Zero-point energy of ClTeBr with the exact kinetic energy

In ClTeBr, let ρ₁ and ρ₂ be the vectors from the central Te to Cl and Br, in units of 2.354 and 2.508 Å, and θ the angle between them. Put uᵢ = 1/|ρᵢ|, zᵢ = 1 − uᵢ and d = cos θ + 0.185. With the commonest isotopes and the centre of mass removed, in cm⁻¹,

H = −0.087∇₁² − 0.03396∇₂² − (0.153∇₁ + 0.1436∇₂)² + V₁ + V₂ + (0.087u₁² + 0.03396u₂²)(143000d² + 22000d³) + W,
V₁ = 292000z₁² − 431000z₁³ + 30000000z₁⁶,
V₂ = 285000z₂² − 476000z₂³ + 40000000z₂⁶,
W = 49000z₁z₂ − 860z₁u₁d − 470z₂u₂d.

The potential was fitted to B3LYP/def2-TZVPP gradients near equilibrium, except for the sixth powers, which were added to keep each Vᵢ above most of its quadratic term. The rounded numbers define H. Bound the lowest of its levels E₀ ≤ E₁ ≤ … with zero angular momentum. All claims are about this model, not about experiment.

Bounds, including any figure marked "at least", are rounded outwards (lower ones down, upper ones up), and the coefficients of inequalities in the safe direction. Gaps and percentages come from the printed bounds.

Three steps lead to a solvable operator below H. The term with the sum of gradients is the central Te atom's kinetic energy, which is nonnegative and is dropped. By Sturm's theorem V₁ ≥ 242000z₁² and V₂ ≥ 233000z₂². And completing squares, 49000z₁z₂ ≥ −19500z₁² − 30800z₂², −860z₁u₁d ≥ −851z₁² − 2500·0.087u₁²d² and −470z₂u₂d ≥ −651z₂² − 2500·0.03396u₂²d².

At zero angular momentum ψ depends only on the lengths ρᵢ and on c = cos θ, and on ρ₁ρ₂ψ each −∇ᵢ² acts as −∂²/∂ρᵢ² + uᵢ²L², with L² = −∂_c(1 − c²)∂_c. What is left therefore separates, since both bonds see the same angular operator L² + 140500d² + 22000d³. Its lowest levels λ are at least 367.56, 1103 and 1837.15, as found in Legendre polynomials with the potential among high degrees replaced by its minimum.

Each bond is then a Kratzer problem k(−∂²/∂ρ² + λu²) + Dz², with levels D(1 − g/n²) for g = D/k and n = v + ½ + √(g + λ + ¼), v = 0, 1, …. For Te–Cl, k = 0.087 and D = 242000 − 19500 − 851 = 221649, so g ≈ 2547690 and the lowest has n − √g ≈ 0.615214 and an energy of at least 170.76. For Te–Br, k = 0.03396 and D = 233000 − 30800 − 651 = 201549, so g ≈ 5934890 and the lowest has n − √g ≈ 0.575488 and an energy of at least 95.18. Adding the two bonds' energies at the same λ, for quanta (v₁, v₂, angular), gives E₀ ≥ 265.94 from (0, 0, 0), E₁ ≥ 354.79 from (0, 0, 1), E₂ ≥ 431.19 from (0, 1, 0) and E₃ ≥ 443.42 from (0, 0, 2) (500 ms).

That bound on E₀ is 89.2 under the best upper bound below, or 25% of E₀. In the best trial state below (uncertified), the central atom's kinetic energy accounts for 47.5 of it, the lowered stretching curves for 26.3 and the cross terms for 12.8; the other 2.6 is gained by relaxing the state.

Temple's inequality needs a bound on E₁ above E₀ ≈ 355.1, and 354.79 is below it. Call the separable operator H₀. The levels of H₀ + t(H − H₀) rise with t, so a lower bound at one t holds at all larger t, and for H. If at some t a level's Ritz value is under the known bound on the next, Lehmann's method bounds that level and all lower ones from below. Starting from the separable state (0, 1, 0), with 520 functions (30 s):

t | known | Ritz value of the level beneath, at this t | new bounds
0.68 | E₂ ≥ 431.19 | 426.1 | E₁ ≥ 426

Now take ρ₁^1627.3 exp(−1626ρ₁) ρ₂^2286.4 exp(−2285ρ₂) (1 − cos θ)^184(1 + cos θ)^127 times a polynomial in ρ₁, ρ₂ and cos θ. All integrals are rational multiples of its norm (4.6 s). The Ritz energy ε is an upper bound, and with E₁ ≥ 426 and the variance σ², Temple's lower bound is ε − σ²/(426 − ε), provided that the denominator is positive.

degree | functions | ε | σ² | Temple's bound | gap/E₀
0 | 1 | 357.6 | 1083 | 341.7 | 4.5%
2 | 10 | 355.2 | 79.92 | 354.0 | 0.34%
4 | 35 | 355.100 | 2.399 | 355.065 | 0.0099%
6 | 84 | 355.09780 | 0.04501 | 355.09715 | 0.00018%
8 | 165 | 355.097765 | 0.0006863 | 355.097754 | 3.1×10⁻⁶%
10 | 286 | 355.097764 | 1.070×10⁻⁵ | 355.097763 | 2.8×10⁻⁷%

So 355.097763 ≤ E₀ ≤ 355.097764 for ClTeBr. The harmonic frequencies of this H are 359.025, 249.802 and 102.658, and half their sum, 355.7425, is too high by at least 0.64. The best state has ⟨z₁⟩ = 0.00134, ⟨z₂⟩ = 0.000926 and ⟨d⟩ = −0.00038, uncertified.

Gaps and ratios use the printed bounds unless stated. Intermediate decimals and uncertified values are each rounded from full precision. The final lower bound is the row of degree 10.